A waveguide of width 3 with one bulge

x | 0 | 1 | 4 | 6 | 9 | 15 | 19
ceiling | 3 | 5 | 4 | 7 | 8 | 7 | 2
floor | 0 | 1 | 0 | 1 | 2 | 1 | −1

Two hard walls run straight between these heights, and level beyond them. Bound the eigenvalues λₙ of −∇² below the continuum.

Bounds are rounded outwards (lower ones down, upper ones up), and all levels with the potential V are rounded down. Gaps and percentages come from the printed numbers, and those over 300% keep two significant digits.

The continuum's edge is π²/9 = 1.096623. A cross-section of width w costs at least V = π²/w², so the lowest level of −f″ + Vf is a lower bound. Trial states f(x) times the local transverse ground state instead see W = V + (π²(a² + ab + b²)/3 + (a − b)²/4)/w², where a and b are the floor's and ceiling's slopes. So every level of −f″ + Wf is an upper bound (Born–Huang).

x | w | a, b | Ww²
0 to 1 | 3 to 4 | 1, 2 | 10π²/3 + 1/4 = 33.15
1 to 4 | 4 | −1/3, −1/3 | 10π²/9 = 10.97
4 to 6 | 4 to 6 | 1/2, 3/2 | 25π²/12 + 1/4 = 20.81
6 to 9 | 6 | 1/3, 1/3 | 10π²/9 = 10.97
9 to 15 | 6 | −1/6, −1/6 | 37π²/36 = 10.14
15 to 19 | 6 to 3 | −1/2, −5/4 | 29π²/16 + 9/64 = 18.03

At the energy edge − κ², the solution that decays on the left starts with f′/f = κ. By Sturm, a level lies lower exactly if f has a node or ends with f′/f < −κ. In unit steps, integrate with each step's least V at κ = 0.89, and with its largest W at κ = 0.85. The integration carries unrounded values.

to x | w there | least V | f′/f | largest W | f′/f
1 | 4 | 0.617 | 0.649 | 3.683 | 1.785
2 | 4 | 0.617 | 0.587 | 0.685 | 0.789
3 | 4 | 0.617 | 0.568 | 0.685 | 0.624
4 | 4 | 0.617 | 0.562 | 0.685 | 0.579
5 | 5 | 0.395 | 0.420 | 1.301 | 0.895
6 | 6 | 0.274 | 0.273 | 0.832 | 0.727
7 | 6 | 0.274 | 0.190 | 0.305 | 0.376
8 | 6 | 0.274 | 0.134 | 0.305 | 0.220
9 | 6 | 0.274 | 0.091 | 0.305 | 0.122
10 | 6 | 0.274 | 0.055 | 0.282 | 0.023
11 | 6 | 0.274 | 0.023 | 0.282 | −0.070
12 | 6 | 0.274 | −0.007 | 0.282 | −0.178
13 | 6 | 0.274 | −0.038 | 0.282 | −0.336
14 | 6 | 0.274 | −0.072 | 0.282 | −0.659
15 | 6 | 0.274 | −0.110 | 0.282 | −2.361
16 | 21/4 | 0.274 | −0.159 | 0.654 | node
17 | 9/2 | 0.358 | −0.126 | 0.890 | –
18 | 15/4 | 0.487 | 0.053 | 1.282 | –
19 | 3 | 0.702 | 0.387 | 2.003 | –

The first ends above −0.89 with no node, so no level is below 0.3045. The second has a node, so λ₁ ≤ 0.3742. These and finer steps give these levels, where with V only the first is a bound:

step | levels with V | with W
1 | 0.3139, 0.4282, 0.5978, 0.7767, 0.9340, 1.096082 | 0.3575, 0.5653, 0.8616, 1.0750
1/4 | 0.3179, 0.4423, 0.6218, 0.8013, 0.9646 | 0.3536, 0.5486, 0.8208, 1.0313
1/32 | 0.3192, 0.4469, 0.6296, 0.8093, 0.9748 | 0.3527, 0.5443, 0.8101, 1.0188

Cutting off a lead 1.5 widths down with a Robin wall of coefficient κ leaves a tail that costs at least its threshold minus κ². So λₙ is at least the smaller of that and the cut region's n-th level, which finite elements bound by Lehmann–Goerisch. The same functions, with tails that decay at the rate κ, give upper bounds. Binding is the edge minus the upper bound.

n | κ | lower | upper | binding/edge | gap/binding
1 | 0.8657 | 0.346874 | 0.346875 | 68.4% | 0.00013%
2 | 0.7537 | 0.528391 | 0.528393 | 51.8% | 0.00035%
3 | 0.5967 | 0.740428 | 0.740435 | 32.5% | 0.0020%
4 | 0.4488 | 0.895076 | 0.895086 | 18.4% | 0.0050%
5 | 0.1325 | 1.07903 | 1.07906 | 1.60% | 0.17%

Neumann cuts at x = 0 and 19 leave level 6 at or above 1.212, so exactly five levels lie below the edge. Of the binding energies of the first five, in steps of 1/32, V gives 104%, 114%, 131%, 143% and 690%, and W gives 99%, 97%, 80%, 39% and nothing.